Moment hierarchy for the transverse-field Ising ferromagnet on the Cairo pentagonal lattice, J = (−1, −0.6), h = 2

Spins 1/2 with Pauli matrices X, Y, Z sit on the infinite Cairo pentagonal lattice (the dual of the tiling 3².4.3.4). Its 2D cell has six sites (A1, A2, B1 to B4), and B2(0,−1) is B2 shifted by (0,−1) cells. Each cell's ten bonds form two symmetry classes:
class 1, J₁ = −1: A1–B1, A1–B2(0,−1), A1–B3, A1–B4, A2–B1(1,0), A2–B2, A2–B3, A2–B4(1,1) (making a connected net)
class 2, J₂ = −0.6: B1–B2, B3–B4(1,0) (making dimers)
H = Σ J ZᵢZⱼ − h Σ Xᵢ counts each bond once, with h = 2. Bound the ground-state energy per site, e.

Bounds and proved ranges are rounded outwards (lower ends down, upper ends up). Gaps and percentages come from the printed numbers.

Let z₁, z₂ be the means of ⟨ZZ⟩ over each class and x(A), x(B) those of ⟨X⟩ over each letter's sites. Then e = −(4/3)z₁ − 0.2 z₂ − (2/3)x(A) − (4/3)x(B). Squares give a first bound. Products are symmetrized, so that anticommuting strings cancel, and a string outside H is bounded by ±1.
Call A1 site 0 and B1, B3, B4, B2(0,−1) sites 1 to 4, with T₁ = Z₀Z₁+Z₀Z₂+Z₀Z₃+Z₀Z₄ and T₂ = X₀. For V = −1.26 + 0.19 T₁ + T₂,
  0 ≤ V² = 1.5876 − 0.4788 T₁ − 2.52 T₂ + 0.0361 T₁² + 0.38 T₁T₂ + T₂².
On average T₁ = 4z₁, T₂ = x(A), T₁² ≤ 16, T₁T₂ = 0 and T₂² = 1, so −1.9152 z₁ − 2.52 x(A) ≥ −3.1652.
Call B1 site 0 and A1, A2(−1,0), B2 sites 1 to 3, with T₁ = Z₀Z₁+Z₀Z₂, T₂ = Z₀Z₃ and T₃ = X₀. For V = −1.26 + 0.31 T₁ + 0.15 T₂ + T₃,
  0 ≤ V² = 1.5876 − 0.7812 T₁ − 0.378 T₂ − 2.52 T₃ + 0.0961 T₁² + 0.093 T₁T₂ + 0.62 T₁T₃ + 0.0225 T₂² + 0.3 T₂T₃ + T₃².
On average T₁ = 2z₁, T₂ = z₂, T₃ = x(B), T₁² ≤ 4, T₁T₂ ≤ 2, T₁T₃ = 0, T₂² = 1, T₂T₃ = 0 and T₃² = 1, so −1.5624 z₁ − 0.378 z₂ − 2.52 x(B) ≥ −3.1805.
Multiplying by 0.2646 and 0.5291 and adding gives e ≥ −2.52032 + R, with the remainder R = 0.0001 z₁ − 0.0000002 z₂ + 0.00013 x(A) − 0.000002 x(B) (rounded away from zero). Since z₁ ≥ −1, z₂ ≤ 1, x(A) ≥ −1 and x(B) ≤ 1, R ≥ −0.00024. So e ≥ −2.5206.

Any state bounds e from above. These repeat a unit along the given cell vectors, perhaps with commuting or disjoint gates on top, so that interval arithmetic can evaluate them on the infinite lattice.
optimized unit | repeated by | e ≤
six unentangled spins | (1,0) (0,1) | −2.1977
six spins with 10 commuting gates exp(−iθSᶻSᶻ), one a bond, in local axes | (1,0) (0,1) | −2.2255
one 12-site cluster | (1,1) (1,−1) | −2.2184
two 12-site clusters joined by five 4-site and one 3-site gate | (2,−2) (1,1) | −2.2288

The matrix ⟨P†Q⟩ over any list of operators is positive semidefinite in every state. A ground state averaged over symmetries keeps its energy, so entries can be equated under translations and 8 point operations, and many vanish or coincide by spin symmetries and time reversal. Optimizing over the remaining entries, or moments, is a semidefinite program, whose dual certificate is verified in interval arithmetic. Lists are centred on A1 and B1, with 1 included, and reach is the sum of an operator's sites' distances from the centre, in bonds. For example, with A1, B1, B3, B4 as sites 0 to 3, the matrix's real part includes
P \ Q | Z₀ | Z₁ | Z₂ | Z₃ | iY₀
Z₀ | 1 | z₁ | z₁ | z₁ | x(A)
Z₁ | z₁ | 1 | ⟨Z₁Z₂⟩ | ⟨Z₁Z₂⟩ | 0
Z₂ | z₁ | ⟨Z₁Z₂⟩ | 1 | ⟨Z₂Z₃⟩ | 0
Z₃ | z₁ | ⟨Z₁Z₂⟩ | ⟨Z₂Z₃⟩ | 1 | 0
iY₀ | x(A) | 0 | 0 | 0 | 1

rung | operators added (how many at each centre) | moments | e ≥ | relative gap to −2.2288 | uncertified z₁, z₂, x(A), x(B) | seconds
1 | X, Y, Z to reach 1 (15+12); H's own bond strings to reach 1 (4+3) | 26 | −2.3441 | 5.2% | 0.56, 0.49, 0.70, 0.78 | <0.1
2 | X, Y, Z to reach 2 (39+36); H's own bond strings to reach 4 (16+14) | 126 | −2.2818 | 2.4% | 0.55, 0.47, 0.68, 0.76 | <0.1
3 | other Pauli strings on bonds to reach 1 (32+24) | 250 | −2.2603 | 1.4% | 0.51, 0.44, 0.69, 0.77 | 0.1
4 | products of spins two steps apart to reach 2 (126+99) | 882 | −2.2519 | 1.0% | 0.50, 0.43, 0.70, 0.78 | 0.6
5 | three-spin products to reach 2 (162+81) | 1041 | −2.2501 | 0.96% | 0.49, 0.42, 0.70, 0.78 | 2
6 | X, Y, Z to reach 5 (183+177); H's own bond strings to reach 6 (32+31) | 6578 | −2.2383 | 0.43% | 0.51, 0.43, 0.68, 0.77 | 52
Three-spin products live on connected triples.

Starting from rung 5's −2.2501, each group of operators is either dropped or extended by one shell, and the extensions' gains were used to choose rung 6:
operators | e ≥ if dropped | next reach (how many) | moments | e ≥ if extended
X, Y, Z | −2.2505 | 3 (75+72) | 2247 | −2.2429
H's own bond strings | −2.2509 | 5 (28+26) | 1515 | −2.2499
other Pauli strings on bonds | −2.2506 | 3 (96+88) | 2483 | −2.2482
products of spins two steps apart | −2.2539 | 3 (198+153) | 2157 | −2.2489
three-spin products | −2.2519 | not run | – | –
Dropping products of spins two steps apart costs most, 0.0038 or 18% of that rung's gap. Of the extensions that were run, that of X, Y, Z gains most, 0.0072 or 34% of that rung's gap. Adding other Pauli strings on bonds gained 0.0215 at first, but only 0.0005 of that is lost by dropping them now.

Rung 6 raises the −2.5206 worked out above to −2.2383, with a separate certificate that isn't printed. So −2.2383 ≤ e ≤ −2.2288, which is 0.0311 to 0.0406 below the unentangled state's −2.1977. Quantum Monte Carlo on 864 sites at temperature 1/10 gives an uncertified −2.2311 ± 0.0005. Minimizing and maximizing a mean under rung 5 and e ≤ −2.2288 bounds it too.
symmetry-averaged mean | rung 6, uncertified | best trial state | proved range
z₁ | 0.509 | 0.524 | 0.319 to 0.654
z₂ | 0.435 | 0.443 | 0.191 to 0.614
x(A) | 0.676 | 0.656 | not run
x(B) | 0.766 | 0.753 | 0.646 to 0.896
ZZ on A1–B2 (2 steps) | 0.443 | not run | 0.191 to 0.631
ZZ on A1–A2 (2 steps) | 0.505 | not run | 0.207 to 0.730
ZZ on A1–B1(1,0) (3 steps) | 0.428 | not run | 0.172 to 0.640
ZZ on A1–A1(1,0) (3 steps) | 0.482 | not run | not run
ZZ on A1–B1(−1,0) (4 steps) | 0.420 | not run | not run

At other values of h, rung 5 and a state with commuting gates, its repeating unit and angles chosen afresh for each row, give these bounds, beside the rung's uncertified means:
h | e ≥ | e ≤ | relative gap | z₁ | z₂ | x(A) | x(B) | ZZ on A1–B2
0.5 | −1.5759 | −1.5758 | 0.0063% | 0.97 | 0.96 | 0.13 | 0.19 | 0.97
1 | −1.7048 | −1.7037 | 0.065% | 0.89 | 0.86 | 0.27 | 0.38 | 0.89
1.5 | −1.9260 | −1.9187 | 0.38% | 0.73 | 0.67 | 0.46 | 0.58 | 0.72
2.5 | −2.6681 | −2.6362 | 1.2% | 0.29 | 0.21 | 0.87 | 0.91 | 0.18
3 | −3.1308 | −3.1155 | 0.49% | 0.20 | 0.14 | 0.93 | 0.95 | 0.08
4 | −4.0938 | −4.0883 | 0.13% | 0.13 | 0.08 | 0.97 | 0.98 | 0.03